Building Bazley's bound for ¹A₁, ³B₂ and ³A₁ in LiHe₂⁵⁺ (isosceles triangle with apex angle 90°, R = 1 bohr)

Two electrons move in the continuum around fixed nuclei: He(1) and He(2) are each a distance R from Li, at an angle of 90°, where R = 1. In atomic units Ĥ = h₁ + h₂ + 1/r₁₂, with h = −∇²/2 − 2/r_He(1) − 3/r_Li − 2/r_He(2). Energies omit the nuclear repulsion, 2·6/1 + 4/1.4142 ≈ 14.828. The point group is C2v, with He(1) at (0, 0.71, −0.30), Li at (0, 0, 0.40) and He(2) at (0, −0.71, −0.30). In each of the sectors ¹A₁ (totally symmetric), ³B₂ (transforming like y) and ³A₁, the levels are E₀ ≤ E₁ ≤ …, with each multiplet counted once. Which configurations carry the lower bound on E₀?

Bounds are rounded outwards (lower ones down, upper ones up). Gaps and percentages come from the printed numbers.

The states of h below −1.1 are counted by the eigenvalues above 1 of its Birman–Schwinger kernel. Expanding that in 1950 Sturmians, with a bound on the rest, shows that eigenvalue number 31 is at most 0.973, so there are only 30: 13×a₁ + 7×b₂ + 7×b₁ + 3×a₂. Gaussian orbitals |i⟩ approximate those, and 4×a₁ + 2×b₂ + a₂ + 2×b₁ more, marked °, allow for correlation. Bounds on their residuals prove h ≥ Σ eᵢ|i⟩⟨i| − 1.1(1 − P), where P projects on all 39. These are the main ones used below, with their radius about the centre of charge, their mean inverse distance from each kind of centre (which shows where they sit) and their e:

orbital | √⟨r²⟩ | ⟨1/r_He(1)⟩ | ⟨1/r_Li⟩ | e
1a₁ | 0.644 | 1.14 | 2.81 | −8.719
1b₂ | 0.996 | 1.57 | 1.05 | −5.658
2a₁ | 0.960 | 1.37 | 1.52 | −5.573
3a₁ | 1.5 | 0.73 | 1.00 | −3.498
2b₂ | 1.5 | 0.82 | 0.87 | −2.918
4a₁ | 1.6 | 0.84 | 0.69 | −2.913
5a₁ | 1.8 | 0.67 | 0.75 | −2.526
3b₂ | 2.2 | 0.64 | 0.57 | −2.438
6a₁ | 2.1 | 0.58 | 0.67 | −2.399
7a₁ | 2.9 | 0.43 | 0.53 | −1.852
7b₂ | 3.9 | 0.37 | 0.35 | −1.393
12a₁ | 3.8 | 0.35 | 0.39 | −1.382
13a₁ | 4.8 | 0.28 | 0.33 | −1.142
9b₂° | 2.0 | 1.10 | 1.03 | −0.433
16a₁° | 2.0 | 0.94 | 1.49 | −0.352
17a₁° | 2.1 | 0.79 | 2.23 | −0.048

Without repulsion a configuration has its bare energy, the sum of its e. A state with an electron outside P is only known to lie above −8.719 − 1.1 = −9.819, a ceiling on every bound from these orbitals. Bazley's projection restores part of the repulsion: by Cauchy–Schwarz, 1/r₁₂ is at least the operator that is (Q r₁₂ Q)⁻¹ on a set Q of configurations and 0 elsewhere, so that replacement lowers every level. A bound is set either by an eigenvalue of the matrix inside Q or by something left outside. Q starts from the lowest configuration. Each later step adds the lowest one outside if that holds the bound down, and otherwise the one that gains most at that step. The first few give a certificate: with their bare energies D on a diagonal and a rounded matrix M ≥ Q r₁₂ Q, completing squares in D + M⁻¹ − x leaves as many negative ones as there are eigenvalues below x. That is done with the exact M⁻¹ and shown rounded, without terms under 0.0005, and rounding M and x can leave it a little below the table's row for the same configurations. The conclusions use each table's last row, and not these short certificates.

¹A₁ has 17·18/2 (a₁⊗a₁) + 9·10/2 (b₂⊗b₂) + 9·10/2 (b₁⊗b₁) + 4·5/2 (a₂⊗a₂) = 253 configurations. From above, 256 correlated Gaussians give −15.7903, which leaves 1.6477 to recover from bare (1a₁)².

added to Q | its bare energy | bound set by | E₀ ≥ | recovered
(1a₁)² | −8.719 − 8.719 = −17.438 | Q's matrix | −16.121 | 79.9%
1a₁ 2a₁ | −8.719 − 5.573 = −14.292 | Q's matrix | −16.083 | 82.2%
1a₁ 3a₁ | −8.719 − 3.498 = −12.217 | Q's matrix | −16.052 | 84.1%
(2a₁)² | −5.573 − 5.573 = −11.146 | Q's matrix | −16.037 | 85.0%
1a₁ 17a₁° | −8.719 − 0.048 = −8.767 | Q's matrix | −16.023 | 85.9%
1a₁ 7a₁ | −8.719 − 1.852 = −10.571 | Q's matrix | −16.011 | 86.6%
1a₁ 13a₁ | −8.719 − 1.142 = −9.861 | Q's matrix | −15.998 | 87.4%
all 253 |  | Q's matrix | −15.896 | 93.6%

For the first three, with x = −16.055:

rows of M | rows of M⁻¹, to four decimals | diagonal of D + M⁻¹ − x
0.760  −0.180  −0.179 | 1.4113  0.2428  0.1613 | 0.0283
−0.180  0.991  0.083 | 0.2428  1.0558  −0.0306 | 2.8188
−0.179  0.083  1.441 | 0.1613  −0.0306  0.7158 | 4.5538

The quadratic form is about 4.554(v₃ + 0.035v₁ − 0.007v₂)² + 2.819(v₂ + 0.087v₁)² + 0.0015v₁². Outside Q nothing is below 1a₁ 4a₁ at −11.632, so E₀ ≥ −16.055, against the table's −16.052.

³B₂ has 17·9 (a₁⊗b₂) + 9·4 (b₁⊗a₂) = 189 configurations. From above, 256 correlated Gaussians give −13.4700, which leaves 0.9070 to recover from bare 1a₁ 1b₂.

added to Q | its bare energy | bound set by | E₀ ≥ | recovered
1a₁ 1b₂ | −8.719 − 5.658 = −14.377 | Q's matrix | −13.570 | 89.0%
1b₂ 3a₁ | −5.658 − 3.498 = −9.156 | Q's matrix | −13.556 | 90.5%
1a₁ 3b₂ | −8.719 − 2.438 = −11.157 | Q's matrix | −13.545 | 91.7%
1a₁ 9b₂° | −8.719 − 0.433 = −9.152 | Q's matrix | −13.539 | 92.4%
1a₁ 7b₂ | −8.719 − 1.393 = −10.112 | Q's matrix | −13.532 | 93.2%
1b₂ 2a₁ | −5.658 − 5.573 = −11.231 | Q's matrix | −13.529 | 93.5%
2a₁ 2b₂ | −5.573 − 2.918 = −8.491 | Q's matrix | −13.526 | 93.8%
all 189 |  | Q's matrix | −13.490 | 97.8%

For the first three, with x = −13.546:

rows of M | rows of M⁻¹, to four decimals | diagonal of D + M⁻¹ − x
1.240  −0.216  −0.210 | 0.8355  0.0935  0.0752 | 0.0045
−0.216  1.845  0.106 | 0.0935  0.5540  −0.0178 | 4.9440
−0.210  0.106  2.200 | 0.0752  −0.0178  0.4626 | 2.8516

The quadratic form is about 4.944(v₂ + 0.019v₁ − 0.004v₃)² + 2.852(v₃ + 0.027v₁)² + 0.0007v₁². Outside Q nothing is below 1a₁ 2b₂ at −11.637, so E₀ ≥ −13.546, against the table's −13.545.

³A₁ has 17·16/2 (a₁⊗a₁) + 9·8/2 (b₂⊗b₂) + 9·8/2 (b₁⊗b₁) + 4·3/2 (a₂⊗a₂) = 214 configurations. From above, 256 correlated Gaussians give −13.3613, which leaves 0.9307 to recover from bare 1a₁ 2a₁.

added to Q | its bare energy | bound set by | E₀ ≥ | recovered
1a₁ 2a₁ | −8.719 − 5.573 = −14.292 | Q's matrix | −13.466 | 88.8%
2a₁ 3a₁ | −5.573 − 3.498 = −9.071 | Q's matrix | −13.457 | 89.7%
1a₁ 5a₁ | −8.719 − 2.526 = −11.245 | Q's matrix | −13.451 | 90.4%
1a₁ 6a₁ | −8.719 − 2.399 = −11.118 | Q's matrix | −13.446 | 90.9%
1a₁ 16a₁° | −8.719 − 0.352 = −9.071 | Q's matrix | −13.441 | 91.4%
1a₁ 12a₁ | −8.719 − 1.382 = −10.101 | Q's matrix | −13.437 | 91.9%
2a₁ 17a₁° | −5.573 − 0.048 = −5.621 | Q's matrix | −13.434 | 92.2%
all 214 |  | Q's matrix | −13.385 | 97.5%

For the first three, with x = −13.453:

rows of M | rows of M⁻¹, to four decimals | diagonal of D + M⁻¹ − x
1.211  −0.158  −0.142 | 0.8431  0.0749  0.0641 | 0.0041
−0.158  1.757  0.025 | 0.0749  0.5759  −0.0020 | 4.9579
−0.142  0.025  1.838 | 0.0641  −0.0020  0.5491 | 2.7571

The quadratic form is about 4.958(v₂ + 0.015v₁)² + 2.757(v₃ + 0.023v₁)² + 0.0014v₁². Outside Q nothing is below 1a₁ 3a₁ at −12.217, so E₀ ≥ −13.453, against the table's −13.451.

Taking out of the full Q every configuration with an orbital of one symmetry lowers the bounds by:

orbitals | ¹A₁ | ³B₂ | ³A₁
a₁ | 1.542 (to bare (1a₁)²) | 0.887 (to bare 1a₁ 1b₂) | 0.907 (to bare 1a₁ 2a₁)
b₂ | 0.031 | 0.887 (to bare 1a₁ 1b₂) | 0.010
b₁ | 0.021 | 0.004 | 0.003
a₂ | 0.001 | 0.004 | under 0.001

The full bounds took 25 s. In the vector that attains each (uncertified), the slack comes from the projected repulsion and from replacing h by e. Those two parts reach from the unrounded bound up to that vector's own true energy, and so need not add up to the gap to the Gaussians' upper bound. That gap is also given relative to the ionization energy (the ion's ground energy, from a separate trial function, less this level's upper bound: −8.713 + 15.790 = 7.077 for ¹A₁, −8.713 + 13.470 = 4.757 for ³B₂, −8.713 + 13.361 = 4.648 for ³A₁).

sector | leading weights | true − projected repulsion | ⟨h₁ + h₂⟩ − bare | gap
¹A₁ | (1a₁)² 0.981, 1a₁ 2a₁ 0.011, 1a₁ 3a₁ 0.0031 | 1.5632 − 1.4591 = 0.1041 | 0.0142 | 0.1057 (1.5%)
³B₂ | 1a₁ 1b₂ 0.995, 1a₁ 3b₂ 0.0015, 1b₂ 3a₁ 0.00064 | 0.8809 − 0.8690 = 0.0119 | 0.0095 | 0.0200 (0.42%)
³A₁ | 1a₁ 2a₁ 0.995, 1a₁ 5a₁ 0.00091, 1a₁ 6a₁ 0.00079 | 0.9013 − 0.8887 = 0.0126 | 0.0121 | 0.0237 (0.51%)